Weighted Anderson clusters for a spin-(3/2, 1, ½) Heisenberg strip with three sites, one square and one pendant spin per cell

Each cell n ∈ ℤ has spins aₙ, bₙ and cₙ of lengths 3/2, 1 and ½ (ħ = 1), and

H = Σₙ [aₙ·bₙ + aₙ·bₙ₊₁ + bₙ·aₙ₊₁ + bₙ·cₙ].

Bound the ground-state energy per cell, e, by sharing each coupling among its copies in a finite cluster, equally and then optimally.

Gaps and percentage ranges come from the printed, rounded bounds, and the ranges are rounded outwards (lower ends down, upper ends up).

If the translates of K add up to H, then e is at least K's lowest level. All bounds are verified and rounded outwards. On the consecutive sites b₁, c₁, a₂, b₂, c₂, a₃, b₃ (written b₁…b₃), equal shares give

K = (1/2) (a₂·b₂ + a₃·b₃ + b₁·a₂ + b₂·a₃ + b₁·c₁ + b₂·c₂) + a₂·b₃.

The lowest sectors of K begin at −6.147 for total spin 0 (25 multiplets), −6.5812 for 1 (64), −5.963 for 2 (77) and −4.960 for 3 (65). So e ≥ −6.582.

The lowest multiplet has ⟨a₂·b₂⟩ = −1.70 and ⟨a₃·b₃⟩ = −1.81; ⟨b₁·a₂⟩ = −1.87 and ⟨b₂·a₃⟩ = −2.03; ⟨b₁·c₁⟩ = −0.88 and ⟨b₂·c₂⟩ = −0.66. To first order, moving part of a positive coupling to a copy with a higher mean raises the level. Optimizing and rounding gives

K = 0.75 a₂·b₂ + 0.25 a₃·b₃ + a₂·b₃ + 0.5 b₁·a₂ + 0.5 b₂·a₃ + 0.25 b₁·c₁ + 0.75 b₂·c₂.

The lowest sectors of K begin at −6.307 for total spin 0, −6.5433 for 1, −6.101 for 2 and −5.343 for 3. So e ≥ −6.544. This cluster's −6.542 in the table below uses the shares before rounding.

Matrix-product states of bond dimension χ give e ≤ −5.538 (χ = 2), −5.808 (χ = 4), −5.844 (χ = 8), −5.849 (χ = 16) and −5.850 (χ = 32 to 48). For 7 of the 10 clusters tried, picked by their results, the table has the lower bound with equal shares, that level's total spin, and the bound with optimized shares. A gap is the distance to −5.850 as a fraction of |e| ≈ 5.850.

cluster | spins | states | equal shares | total spin | gap | optimized | gap | time
a₁…b₂ | 5 | 288 | −6.650 | 3/2 | 14% | −6.647 | 14% | 0.02 s
a₁…c₂ | 6 | 576 | −6.543 | 2 | 12% | −6.543 | 12% | 0.01 s
c₁…c₃ | 7 | 1152 | −6.543 | degenerate | 12% | −6.543 | 12% | 0.01 s
b₁…b₃ | 7 | 1728 | −6.582 | 1 | 13% | −6.542 | 12% | 0.07 s
a₁…a₃ | 7 | 2304 | −6.161 | 7/2 | 5.3% | −5.999 | 2.5% | 0.08 s
a₁…b₃ | 8 | 6912 | −6.197 | 5/2 | 5.9% | −5.999 | 2.5% | 0.2 s
a₁…c₃ | 9 | 13824 | −6.149 | 3 | 5.1% | −5.997 | 2.5% | 0.7 s

So −5.997 ≤ e ≤ −5.850. The lower bound comes from the row a₁…c₃, whose shares are listed below. Optimized, a₁…a₃ already beats the −6.149 of nine spins with equal shares. The cluster c₁…c₃, which cuts a₁·b₂, b₁·a₂, b₁·c₁ on the left and a₃·b₄, b₃·a₄ on the right, leaves an optimized gap of 0.693, which is 4.7 times the 0.149 of a₁…a₃, which cuts a₀·b₁, b₀·a₁ on the left and a₃·b₃, a₂·b₃, a₃·b₄ on the right. On a₁…a₃ optimizing gains 0.162. With the rest kept equal, reweighting aₙ·bₙ alone recovers 9% of the unrounded gain; bₙ·aₙ₊₁ alone, 20%; bₙ·cₙ alone, 5% (separate gains need not add up).

On a₁…c₃, the rounded shares below, listed from left to right, prove e ≥ −5.997. At the optimum, some state of the lowest level gives all copies of a term one mean. The means are uncertified.

term | copies' means at equal shares | new shares | common mean at the optimum | trial state
aₙ·bₙ | −1.82, −1.58, −1.82 | 0.03, 0.94, 0.03 | −1.787 | −1.772
aₙ·bₙ₊₁ | −1.87, −1.94 | 0.95, 0.05 | −1.804 | −1.726
bₙ·aₙ₊₁ | −1.94, −1.87 | 0.05, 0.95 | −1.804 | −1.726
bₙ·cₙ | −0.62, −0.54, −0.62 | 0.03, 0.94, 0.03 | −0.602 | −0.625

The classical energy is −5, so fluctuations deepen it by 17.0 to 20.0%. Linear spin-wave theory gives −5.8299, above [−5.997, −5.850].

With coupling J on bₙ·cₙ, the cluster b₁…b₃ has these rounded best shares. The upper bounds use χ ≤ 16.

J | equal-share bound | shares of aₙ·bₙ | bₙ·aₙ₊₁ | bₙ·cₙ | e ≥ | e ≤
0.25 | −6.110 | 0.8, 0.2 | 0.7, 0.3 | 0.1, 0.15 | −6.076 | −5.440
0.5 | −6.234 | 0.7, 0.3 | 0.6, 0.4 | 0.2, 0.3 | −6.206 | −5.562
1.5 | −6.989 | 0.7, 0.3 | 0.4, 0.6 | 0.3, 1.2 | −6.938 | −6.182
2 | −7.426 | 0.7, 0.3 | 0.4, 0.6 | 0.4, 1.6 | −7.365 | −6.550